Entropy of the lattice gas with at most two particles to a bond on the Cairo pentagonal lattice

The infinite Cairo pentagonal lattice has sites A to F in each cell (x,y). The bonds are A–B, A–C, A–E(0,−1), B–C(1,0), B–D, B–F(0,−1), C–E, D–E, D–F, E–F(−1,0) and their translates, where a bare letter means cell 0. Each site holds n = 0 to 2 particles, and cᵢⱼ is 1 if nᵢ + nⱼ > 2 and otherwise 0. The Boltzmann weight has a factor (1 − cᵢⱼ) for each bond. Z sums these weights on a box of N sites with free boundaries. Bound p = lim (ln Z)/N, the entropy per site.

Bounds are rounded outwards (lower ones down, upper ones up). Gaps and percentages come from the printed numbers.

Give the states 0, 1, 2 independent probabilities (1/2, 1/2, 0) on every site, which breaks no exclusion. No state has an entropy above p, so p ≥ 0.6931.

Order the sites by y, then x, then letter, and write the weight as a product of one factor W per site, which depends on that site and on a few earlier ones, its shield. Summing over the last site turns its W into a number R(shield), and so on backwards, so each site multiplies Z by between min R and max R. Moving a positive factor from some sites in one W to their translates in another leaves p unchanged, and can make R more even. Each site is numbered 0, and its shield 1, 2, … is the first k of its list, but always includes those before the semicolon, with which it interacts.
A: E(0,−1); F(0,−1), B(−1,0), F(−1,0), E(1,−1), F(1,−1)
B: A, F(0,−1); F(−1,0), E(1,−1), F(1,−1), B(−1,0)
C: A, B(−1,0); F(−1,0), B, E(−1,0), F(1,−1)
D: B; F(−1,0), C, F(1,−1), E(1,−1), E(−1,0)
E: D, C, F(−1,0); E(−1,0), B, F(1,−1)
F: D; E, B, F(1,−1), E(1,−1), F(−1,0)
States that break an exclusion within the shield cannot occur, and are left out.

With nothing moved, only the sites that interact with site 0 matter.
A: W = (1 − c₀₁), so R(0) = 3, R(1) = 2, R(2) = 1.
B: W = (1 − c₀₁)(1 − c₀₂), so R(00) = 3, R(01) = R(10) = R(11) = 2, and otherwise R = 1.
C: W = (1 − c₀₁)(1 − c₀₂), so R(00) = 3, R(01) = R(10) = R(11) = 2, and otherwise R = 1.
D: W = (1 − c₀₁), so R(0) = 3, R(1) = 2, R(2) = 1.
E: W = (1 − c₀₁)(1 − c₀₂)(1 − c₀₃), so R(000) = 3, R(001) = R(010) = R(011) = R(100) = R(101) = R(110) = R(111) = 2, and otherwise R = 1.
F: W = (1 − c₀₁), so R(0) = 3, R(1) = 2, R(2) = 1.
Hence 1 × 1 × 1 × 1 × 1 × 1 ≤ e^(6p) ≤ 3 × 3 × 3 × 3 × 3 × 3, and 0.000 ≤ p ≤ 1.099.

At k = 1, move factors from 2 of B to 0 of F; 2 of C to 0 of B; 2 of E to 0 of C; 1 of A to 0 of E; 1 of B to 0 of A; 1 of C to 0 of A; 1 of D to 0 of B; 1 of E to 0 of D; 3 of E to 0 of F and 1 of F to 0 of D.
A: W = (1 − c₀₁) · (11/9)^(n₁²) · (9/10)^(n₀²) · (7/8)^(n₀²), so R(0) = 1 + 0.7875 + 0.3846 ≈ 2.172, R(1) = 1.222 + 0.963 = 2.185, R(2) = 2.232.
B: W = (1 − c₀₁)(1 − c₀₂) · (11/9)^n₂ · (7/9)^n₀ · (10/9)^(n₁²) · (5/6)^(n₀²), so R(00) = 1.940, R(01) = 2.014, R(02) = 1.494, R(10) = 1.831, R(11) = 2.238, R(12) = 1.660, R(20) = 1.524, R(21) = 1.863, R(22) = 2.277.
C: W = (1 − c₀₁)(1 − c₀₂) · (9/7)^n₂ · (6/7)^n₀ · (8/7)^(n₁²), so R(00) = 2.592, R(01) = 2.388, R(02) = 1.653, R(10) = 2.122, R(11) = 2.729, R(12) = 1.889, R(20) = 1.706, R(21) = 2.193, R(22) = 2.820.
D: W = (1 − c₀₁) · (6/5)^(n₁²) · (12/13)^(n₀²) · (9/11)^(n₀²), so R(0) = 1 + 0.7552 + 0.3254 ≈ 2.081, R(1) = 1.200 + 0.906 = 2.106, R(2) = 2.074.
E: W = (1 − c₀₁)(1 − c₀₂)(1 − c₀₃) · (7/6)^n₂ · (9/11)^(n₀²) · (13/12)^(n₁² + n₃²). The 27 sums run from R(020) = 1.361 to R(222) = 2.582.
F: W = (1 − c₀₁) · (9/11)^(n₀ − n₁²) · (12/13)^(n₀²), so R(0) = 1 + 0.755 + 0.486 = 2.241, R(1) = 1.222 + 0.923 = 2.145, R(2) = 2.232.
Hence, rounding outwards, 2.172 × 1.493 × 1.653 × 2.073 × 1.361 × 2.145 ≤ e^(6p) ≤ 2.232 × 2.277 × 2.821 × 2.107 × 2.583 × 2.242, and 0.579 ≤ p ≤ 0.861.

Next, arbitrary moved factors are optimized for each side separately, the lower one by a local search. The upper bound is then the Markov entropy decomposition, which replaces the entropy per site by that of a site given its shield. Gaps are relative to Δ ≈ 0.750, the midpoint of the best bounds.
k | shield states | p ≥ | p ≤ | gap/Δ | time
1 | 54 | 0.730 | 0.810 | 11% | 0.2 s
2 | 69 | 0.734 | 0.785 | 6.8% | 0.3 s
3 | 149 | 0.7465 | 0.7542 | 1.0% | 0.3 s
4 | 393 | 0.7489 | 0.7524 | 0.47% | 0.5 s
5 | 1,017 | 0.7496 | 0.7507 | 0.15% | 1 s
6 | 2,952 | 0.75001 | 0.75014 | 0.017% | 18 s

The Bethe approximation, 0.75045, lies 0.041% of Δ above the best upper bound. At k = 4, the upper bound is 1.099 with nothing moved, 0.8096 with one-site factors, 0.7577 with pairs and 0.7524 with triples, as with all factors.

The local distribution that attains the k = 6 upper bound has, uncertified, ⟨nᵢ⟩ = 0.506, against 0.500 in the product state. With an added weight w^(nᵢ) for each site, the bounds on p are these.
w | product state ≥ | k = 4 ≥ | k = 4 ≤
4/5 | 0.587 | 0.6415 | 0.6437
7/8 | 0.628 | 0.6834 | 0.6861
10/11 | 0.646 | 0.7018 | 0.7047
1 | 0.693 | 0.7489 | 0.7524
11/10 | 0.741 | 0.7977 | 0.8019
8/7 | 0.761 | 0.8179 | 0.8223
5/4 | 0.810 | 0.8661 | 0.8712